Bounds on the magnetization curve of the spin-1/2 Heisenberg antiferromagnet on a 1/4-depleted simple cubic lattice, J = (1, 1/3, 1/2, 1/4)

Spins 1/2 sit on an infinite simple cubic lattice with 1/4 of its sites removed. Its 3D cell has six sites (A1, A2, B1, B2, C1, C2), and B1(1,0,0) is B1 shifted by (1,0,0) cells. Each cell's 13 bonds form four symmetry classes:
class 1, J₁ = 1: A1–B1, A1–B1(1,0,0), A1–B1(0,1,0), A1–B1(1,1,0), A2–B2, A2–B2(−1,0,0), A2–B2(0,−1,0), A2–B2(−1,−1,0) (making sheets)
class 2, J₂ = 1/3: A1–B2, A2–B1 (making dimers)
class 3, J₃ = 1/2: A1–C1, A2–C2 (making dimers)
class 4, J₄ = 1/4: C1–C2(0,0,−1) (making dimers)
H = Σ J Sᵢ·Sⱼ − h Σ Sᶻᵢ counts each bond once, with ħ = 1. Bound the ground-state energy per site e at every h ≥ 0, and the field h* at which all spins become polarized.

Decimal bounds and ranges are rounded outwards (lower ends down, upper ends up). Gaps and the trial energy's size come from the rounded bounds.

Let c₁, c₂, c₃, c₄ be the mean of ⟨S·S⟩ over each class, and m that of ⟨Sᶻ⟩, which by site letter is m = (1/3)m(A) + (1/3)m(B) + (1/3)m(C). Then e = (4/3)c₁ + (1/9)c₂ + (1/6)c₃ + (1/24)c₄ − hm. A piece with total spin T has Tᶻ ≤ T, so any rising line under its levels, plotted against T, is an operator inequality in Tᶻ. Averaged over the piece's symmetry copies, it holds for these means in any state. S₁, S₂, … are a piece's spins as listed, and a sum of spins shares its letter with its quantum number.

The bond A1–B1 has levels −3/4, 1/4 at T = 0, 1, so c₁ ≥ max[−3/4, m(A) + m(B) − 3/4].
The bond A1–B2 likewise gives c₂ ≥ max[−3/4, m(A) + m(B) − 3/4].
The bond A1–C1 likewise gives c₃ ≥ max[−3/4, m(A) + m(C) − 3/4].
The bond C1–C2(0,0,−1) likewise gives c₄ ≥ max[−3/4, 2m(C) − 3/4].
(a) On the four-arm star {A1, B1, B1(1,0,0), B1(0,1,0), B1(1,1,0)}, K = S₂+S₃+S₄+S₅ and T = S₁+K give S₁·K = (1/2)T(T+1) − (1/2)K(K+1) − 3/8. Its lowest level for each T is −1, −3/2, 1 at T = 1/2, 3/2, 5/2, and Tᶻ averages to m(A) + 4m(B). So
  4c₁ ≥ max[−3/2, (5/2)m(A) + 10m(B) − 21/4].
(b) On the two-arm star {A1, B1, C1}, K = S₂+S₃ and T = S₁+K give S₁·K = (1/2)T(T+1) − (1/2)K(K+1) − 3/8. Its lowest level for each T is −1, 1/2 at T = 1/2, 3/2, and Tᶻ averages to m(A) + m(B) + m(C). So
  c₁ + c₃ ≥ max[−1, (3/2)m(A) + (3/2)m(B) + (3/2)m(C) − 7/4].
(c) On the square {A1, A1(1,0,0), B1(1,0,0), B1(1,1,0)} (opposite corners first), K = S₁+S₂, L = S₃+S₄ and T = K+L give K·L = (1/2)T(T+1) − (1/2)L(L+1) − (1/2)K(K+1). Its lowest level for each T is −2, −1, 1 at T = 0, 1, 2, and Tᶻ averages to 2m(A) + 2m(B). So
  4c₁ ≥ max[−2, 2m(A) + 2m(B) − 2, 4m(A) + 4m(B) − 3].
(d) On the five-arm star {A1, B1, B2, B1(1,0,0), B1(0,1,0), B1(1,1,0)}, K = S₂+…+S₆ and T = S₁+K give S₁·K = (1/2)T(T+1) − (1/2)K(K+1) − 3/8. Its lowest level for each T is −3/4, −5/4, −7/4, 5/4 at T = 0, 1, 2, 3, and Tᶻ averages to m(A) + 5m(B). So
  4c₁ + c₂ ≥ max[−7/4, 3m(A) + 15m(B) − 31/4].

Minimizing e under these, with c₁ ≤ 1/4, c₂ ≤ 1/4, c₃ ≤ 1/4, c₄ ≤ 1/4, |m(A)| ≤ 1/2, |m(B)| ≤ 1/2 and |m(C)| ≤ 1/2, gives a broken line:
h | optimal c₁, c₂, c₃, c₄ | optimal m(A), m(B), m(C) | e ≥
0 to 1/4 | −3/8, −1/4, −5/8, −3/4 | −1/6, 5/12, 0 | −191/288 − (1/12)h
1/4 to 1 | −3/8, −1/4, −5/8, −1/4 | −1/6, 5/12, 1/4 | −185/288 − (1/6)h
1 to 11/6 | −3/8, −1/4, −1/4, 1/4 | 0, 1/4, 1/2 | −161/288 − (1/4)h
11/6 to 17/6 | −1/3, −5/12, −1/6, 1/4 | −7/90, 37/90, 1/2 | −439/864 − (5/18)h
17/6 to 55/12 | −1/4, −1/4, 0, 1/4 | 1/10, 2/5, 1/2 | −101/288 − (1/3)h
above 55/12 | 1/4, 1/4, 1/4, 1/4 | 1/2, 1/2, 1/2 | 119/288 − (1/2)h
As e is concave in h, and its slope is at least −1/2, only the corners need proof, each by a positive combination of the inequalities. For example:
  h = 0: e = (1/24)c₄ + (13/18)c₁ + (1/6)(c₁ + c₃) + (1/9)(4c₁ + c₂) ≥ −1/32 − 13/48 − 1/6 − 7/36 = −191/288
  h = 11/6: e = (5/18)(−m(C)) + (1/24)(c₄ − 2m(C)) + (1/12)(2c₁ + 2c₃ − 3m(A) − 3m(B) − 3m(C)) + (13/36)(2c₁ − m(A) − m(B)) + (1/9)(4c₁ + c₂) ≥ −5/36 − 1/32 − 7/24 − 13/36 − 7/36 = −293/288
  h = 55/12: e = (43/36)(−m(C)) + (7/6)(c₁ − m(A) − m(B)) + (1/9)(c₂ − m(A) − m(B)) + (1/24)(c₄ − 2m(C)) + (1/12)(2c₁ + 2c₃ − 3m(A) − 3m(B) − 3m(C)) ≥ −43/72 − 7/8 − 1/12 − 1/32 − 7/24 = −541/288

Trial states give upper bounds. In the cone state the spins have azimuth 0° at A1, 0° at A2, 180° at B1, 180° at B2, 180° at C1, 180° at C2, advancing by 0°, 0° and 180° per cell along the axes, and one polar angle θ. So e ≤ −(119/288) sin²θ + (119/288) cos²θ − (1/2)h cos θ, which is least at cos θ = (36/119)h, up to 1.
State 1 has A1 and A2 down and the rest up: c₁ = −1/4, c₂ = −1/4, c₃ = −1/4, c₄ = 1/4 and m = 1/6, so e ≤ −113/288 − (1/6)h.
State 2 has all spins up: c₁ = 1/4, c₂ = 1/4, c₃ = 1/4, c₄ = 1/4 and m = 1/2, so e ≤ 119/288 − (1/2)h.

The pieces are added one at a time below. Gaps are relative to 0.413, the size of the trial energy at h = 0. The last column is what the inequalities allow once e is at most the trial energy, before that is rounded.
h | e ≥ from bonds | with (a) | with (b) | with (c) | with (d) | e ≤ | gap | m over its saturated value
0 | −1.240 | −0.740 | −0.719 | −0.719 | −0.664 | −0.413 (cone) | 61% | ≤ 0.63
1 | −1.365 | −0.865 | −0.844 | −0.844 | −0.810 | −0.559 (state 1) | 61% | ≤ 0.74
2 | −1.532 | −1.157 | −1.125 | −1.087 | −1.064 | −0.725 (state 1) | 82% | 0.06 to 0.90
3 | −1.698 | −1.448 | −1.417 | −1.351 | −1.351 | −1.093 (cone) | 62% | 0.29 to 1.00
4 | −1.865 | −1.740 | −1.709 | −1.685 | −1.685 | −1.586 (state 2) | 24% | 0.52 to 1.00

Above h = 55/12 the lower bound equals the polarized state's energy, so h* ≤ 55/12. The cone is lower than that state up to h = 119/36. Small tilts εu, with u = 1, 1, −1, −1, 0, 0 on A1, A2, B1, B2, C1, C2, do better. As Σ(uᵢ − uⱼ)² is 32, 8, 2 and 0 by class, they change a cell's energy by ε²/2 times hΣSᵢuᵢ² − ΣJSᵢSⱼ(uᵢ − uⱼ)² = 2h − 107/12, which is negative for h < 107/24. So 4.458 ≤ h* ≤ 4.584.